Moments of a positive wave function for a linear rotor in an axial field

(a) A linear rotor has H = L² + V with V = −6 cos θ, in units of its rotational constant. E₀ is its lowest energy with L_z = 2. Enclose E₀ by the method of Handy and Bessis, with no trial state.
(b) As in (a), with V = −6 cos θ − 4 cos²θ.

Bounds are rounded outwards (lower ones down, upper ones up). Gaps and percentages come from the rounded numbers as printed.

(a) Writing ψ = f(θ) sin²θ e^(2iϕ) turns H into −∇² + V on f, where ∇²f = f″ + 5f′ cot θ, with weight sin⁵θ, and V gains the constant 6. With c = cos θ ∈ [−1, 1] and the constant 6 included, V = 6 − 6c.

The lowest eigenfunction f is positive, so μₙ = (cⁿ, f) are moments of a positive measure; set μ₀ = 1. Moving H onto the test function gives Eμₙ = (Hcⁿ, f), which fixes each next moment.

Eμ₀ = 6μ₀ − 6μ₁ gives μ₁ = (6 − E)/6. As 1 − c ≥ 0, μ₀ − μ₁ ≥ 0, that is E ≥ 0. As c + 1 ≥ 0, μ₀ + μ₁ ≥ 0, that is E ≤ 12.

Eμ₁ = 12μ₁ − 6μ₂ gives μ₂ = (E² − 18E + 72)/36. As (c + 1)(1 − c) ≥ 0, μ₀ − μ₂ ≥ 0, that is −E² + 18E − 36 ≥ 0. Its real zeros are near 2.292 and 15.7. It is negative on [0, 2.2], so E₀ > 2.2. By Cauchy–Schwarz, μ₀μ₂ − μ₁² ≥ 0, that is E ≤ 6.

Eμ₂ = −2μ₀ + 20μ₂ − 6μ₃ gives μ₃ = (−E³ + 38E² − 432E + 1368)/216. By Cauchy–Schwarz with weight 1 − c, (μ₀ − μ₁)(μ₂ − μ₃) − (μ₁ − μ₂)² ≥ 0, that is −2E³ + 27E² − 18E − 324 ≥ 0. Its real zeros are near −2.88, 4.8925 and 11.5. It is negative on [2.2, 4.89], so E₀ > 4.89. By Cauchy–Schwarz with weight 1 + c, (μ₀ + μ₁)(μ₂ + μ₃) − (μ₁ + μ₂)² ≥ 0, that is −2E³ + 69E² − 774E + 2484 ≥ 0. Its real zero is near 5.4074. It is negative on [5.41, 6], so E₀ < 5.41.

Eμ₃ = −6μ₁ + 30μ₃ − 6μ₄ gives μ₄ = (E⁴ − 68E³ + 1572E² − 14112E + 39744)/1296. By Cauchy–Schwarz with weight 1 − c², (μ₀ − μ₂)(μ₂ − μ₄) − (μ₁ − μ₃)² ≥ 0, that is −5E⁵ + 280E⁴ − 5580E³ + 45216E² − 120528E + 5184 ≥ 0. Its real zeros are near 0.0437, 5.13964 and 11.6. It is negative on [4.89, 5.139], so E₀ > 5.139. By Cauchy–Schwarz with weight c², μ₂μ₄ − μ₃² ≥ 0, that is −5E⁵ + 280E⁴ − 5868E³ + 58176E² − 274752E + 495072 ≥ 0. Its real zeros are near 5.21049, 12.5 and 21.7. It is negative on [5.211, 5.41], so E₀ < 5.211.

So 5.139 ≤ E₀ ≤ 5.211, a gap of 0.64% of the height above the bottom of the well (11.2). Numerically (uncertified) E₀ ≈ 5.1886. On the same scale the lower bounds 0.000, 2.200, 4.890 and 5.139 miss it by 46%, 27%, 2.7% and 0.44%, and the upper bounds 12.000, 6.000, 5.410 and 5.211 by 61%, 7.2%, 2.0% and 0.20%.

(b) With c = cos θ ∈ [−1, 1] and the constant 6 included, V = −4c² − 6c + 6.

The lowest eigenfunction f is positive, so μₙ = (cⁿ e^(2c), f) are moments of a positive measure; set μ₀ = 1. Moving H onto the test function gives Eμₙ = (H(cⁿ e^(2c)), f), which fixes each next moment.

Eμ₀ = 2μ₀ + 6μ₁ gives μ₁ = (E − 2)/6. As c + 1 ≥ 0, μ₀ + μ₁ ≥ 0, that is E ≥ −4. As 1 − c ≥ 0, μ₀ − μ₁ ≥ 0, that is E ≤ 8.

Eμ₁ = −4μ₀ + 8μ₁ + 10μ₂ gives μ₂ = (E² − 10E + 40)/60. As (c + 1)(1 − c) ≥ 0, μ₀ − μ₂ ≥ 0, that is −E² + 10E + 20 ≥ 0. Its real zeros are near −1.708 and 11.7. It is negative on [−4, −1.8], so E₀ > −1.8. By Cauchy–Schwarz, μ₀μ₂ − μ₁² ≥ 0, that is −E² − 5E + 50 ≥ 0. Its real zeros are near −10.0 and 5.0000. It is negative on [5.01, 8], so E₀ < 5.01.

Eμ₂ = −2μ₀ − 8μ₁ + 16μ₂ + 14μ₃ gives μ₃ = (E³ − 26E² + 280E − 680)/840. By Cauchy–Schwarz with weight 1 + c, (μ₀ + μ₁)(μ₂ + μ₃) − (μ₁ + μ₂)² ≥ 0, that is −E⁴ − 20E³ + 90E² + 1100E − 2600 ≥ 0. Its real zeros are near −21.5, −7.76, 2.183 and 7.12. It is negative on [−1.8, 2.1], so E₀ > 2.1. By Cauchy–Schwarz with weight 1 − c, (μ₀ − μ₁)(μ₂ − μ₃) − (μ₁ − μ₂)² ≥ 0, that is −E⁴ + 20E³ + 30E² − 3100E + 12200 ≥ 0. Its real zeros are near −11.9 and 4.6381. It is negative on [4.64, 5.01], so E₀ < 4.64.

Eμ₃ = −6μ₁ − 12μ₂ + 26μ₃ + 18μ₄ gives μ₄ = (E⁴ − 52E³ + 1124E² − 8800E + 22720)/15120. By Cauchy–Schwarz with weight 1 − c², (μ₀ − μ₂)(μ₂ − μ₄) − (μ₁ − μ₃)² ≥ 0, that is −E⁶ + 17E⁵ + 500E⁴ − 12500E³ + 21200E² + 501200E − 1604800 ≥ 0. Its real zeros are near −24.4, −6.45, 3.6630 and 7.09. It is negative on [2.1, 3.66], so E₀ > 3.66. By Cauchy–Schwarz with weight c², μ₂μ₄ − μ₃² ≥ 0, that is −E⁶ + 17E⁵ + 332E⁴ − 5780E³ + 32960E² − 313600E + 1100000 ≥ 0. Its real zeros are near −20.1, 4.44964, 11.6 and 22.1. It is negative on [4.45, 4.64], so E₀ < 4.45.

So 3.66 ≤ E₀ ≤ 4.45, a gap of 5.5% of the height above the bottom of the well (14.4). Numerically (uncertified) E₀ ≈ 4.389. On the same scale the lower bounds −4.00, −1.80, 2.10 and 3.66 miss it by 58%, 43%, 16% and 5.1%, and the upper bounds 8.00, 5.01, 4.64 and 4.45 by 25%, 4.3%, 1.7% and 0.42%.